Effective mass along ∇z from the ground state's density, in a monoclinic lattice with space group P2₁/m

In the infinite continuum, H = −∇² + (∇²√ρ)/√ρ has ground state √ρ, where

ρ = 1 + 0.1 C₁ + 0.3 C₂ − 0.3 C₃
C₁ = cos x
C₂ = cos z
C₃ = sin x sin y

The coordinates are the phases of the reciprocal basis vectors, in which ∇² = ∂x² + 0.5∂x∂z + 1.25∂y² + 1.5∂z². For small k along ∇z the lowest band is φ|k|². Bound φ = m/m*, which is also a mean-field condensate's superfluid fraction at this density.

Bounds are rounded outwards (lower ones down, upper ones up). Percentages come from the printed numbers.

For periodic u, the state √ρ exp(iκ(z + u)) has energy κ²J, where J = ⟨ρ|∇(z + u)|²⟩ is a mean over the cell. The best u is exact to order κ², so φ = min J/1.5. Subdividing the cell proves 0.38 ≤ ρ ≤ 1.62, so φ ≥ 0.38. By Cauchy–Schwarz, any conserved current also gives a lower bound. A uniform one gives φ ≥ 1/⟨1/ρ⟩ ≥ 0.91. At fixed z, ρ averages to 1 + 0.3 cos z, so the best u(z) gives the harmonic mean of that, φ ≤ 0.954.

Any u has a residual r = ∇·ρ∇(z + u), and correcting it would lower J by exactly ⟨r (−∇·ρ∇)⁻¹ r⟩. Replacing ρ there by its extremes puts the minimum between J − R/0.38 and J − R/1.62, where R = ⟨r (−∇²)⁻¹ r⟩. These twelve waves are needed, with −∇²f = tf:

wave | t | mean square
f₁ = sin x | 1 | 1/2
f₂ = sin z | 1.5 | 1/2
f₃ = cos x sin y | 2.25 | 1/4
f₄ = sin y | 1.25 | 1/2
f₅ = sin(x − z) | 2 | 1/2
f₆ = sin(x + z) | 3 | 1/2
f₇ = cos(x − z) sin y | 3.25 | 1/4
f₈ = sin 2x | 4 | 1/2
f₉ = cos(x + z) sin y | 4.25 | 1/4
f₁₀ = cos 2x sin y | 5.25 | 1/4
f₁₁ = sin 2z | 6 | 1/2
f₁₂ = sin 2x cos 2y | 9 | 1/4

∇z·∇C₁ = −0.25 f₁, ∇z·∇C₂ = −1.5 f₂ and ∇z·∇C₃ = 0.25 f₃. So u = 0 has r = −0.025 f₁ − 0.45 f₂ − 0.075 f₃ and R = 0.025²×(1/2)/1 + 0.45²×(1/2)/1.5 + 0.075²×(1/4)/2.25 ≈ 0.06844, giving 0.879 ≤ φ ≤ 0.972, which gains nothing from below. Next vary u in f₁, f₂ and f₃.

−∇·(C₁∇f₁) = f₈
−∇·(C₂∇f₁) = (3/8) f₅ + (5/8) f₆
−∇·(C₃∇f₁) = −f₁₀
−∇·(C₁∇f₂) = −(5/8) f₅ + (7/8) f₆
−∇·(C₂∇f₂) = (3/2) f₁₁
−∇·(C₃∇f₂) = (5/8) f₇ − (7/8) f₉
−∇·(C₁∇f₃) = (5/8) f₄ + (13/8) f₁₀
−∇·(C₂∇f₃) = f₇ + (5/4) f₉
−∇·(C₃∇f₃) = (1/2) f₈ − (9/8) f₁₂

With coefficients c₁, c₂ and c₃, J = 1.5 + 0.025 c₁ + 0.45 c₂ + 0.0375 c₃ + 0.5 c₁² + 0.75 c₂² + 0.5625 c₃². Near its minimum, u = −0.03 f₁ − 0.3 f₂ − 0.03 f₃ has J ≈ 1.43158 and
r = 0.005 f₁ − 0.0075 f₃ + 0.001875 f₄ − 0.015375 f₅ + 0.031875 f₆ − 0.04725 f₇ − 0.0015 f₈ + 0.09 f₉ + 0.013875 f₁₀ + 0.135 f₁₁ + 0.010125 f₁₂.
Then R ≈ 0.00243 (its largest parts being 63% from f₁₁, 20% from f₉ and 7.1% from f₇), so 0.9501 ≤ φ ≤ 0.9534. The best u has the symmetry of ∇z·∇ρ, and all such waves up to a cutoff give:

symmetrized waves in u | J/1.5 ≤ | φ ≥ | φ ≤ | width/(1 − φ) | time
5 with t ≤ 2.25 | 0.9544 | 0.9502 | 0.9534 | 6.7% | 1 ms
11 with t ≤ 4.5 | 0.9538 | 0.9509 | 0.9532 | 4.9% | 6 ms
25 with t ≤ 8 | 0.95267 | 0.95248 | 0.95263 | 0.32% | 2 ms
56 with t ≤ 14.75 | 0.9525902 | 0.9525785 | 0.9525875 | 0.019% | 2 ms
124 with t ≤ 26.25 | 0.95258508 | 0.95258450 | 0.95258494 | 0.00093% | 15 ms

So 1.04977515 ≤ m*/m ≤ 1.04977564. Second order in ρ − 1 gives 1 − 0.06844/1.5, which is provably too high, by about 3.8% of 1 − φ. Along ∇x, φ lies in [0.9823, 0.9824], so that direction is lighter. Along ∇y, φ lies in [0.9869, 0.9870], so that direction is lighter.

Changing the modulation gives:

ρ | second order | certified φ
1 + 0.05 C₁ + 0.15 C₂ − 0.15 C₃ | 0.9886 | [0.9884, 0.9885]
1 + 0.3 C₂ − 0.3 C₃ | 0.9546 | [0.9529, 0.9530]
1 + 0.1 C₁ − 0.3 C₃ | 0.9994 | [0.9993, 0.9994]
1 + 0.1 C₁ + 0.3 C₂ | 0.9548 | [0.9535, 0.9536]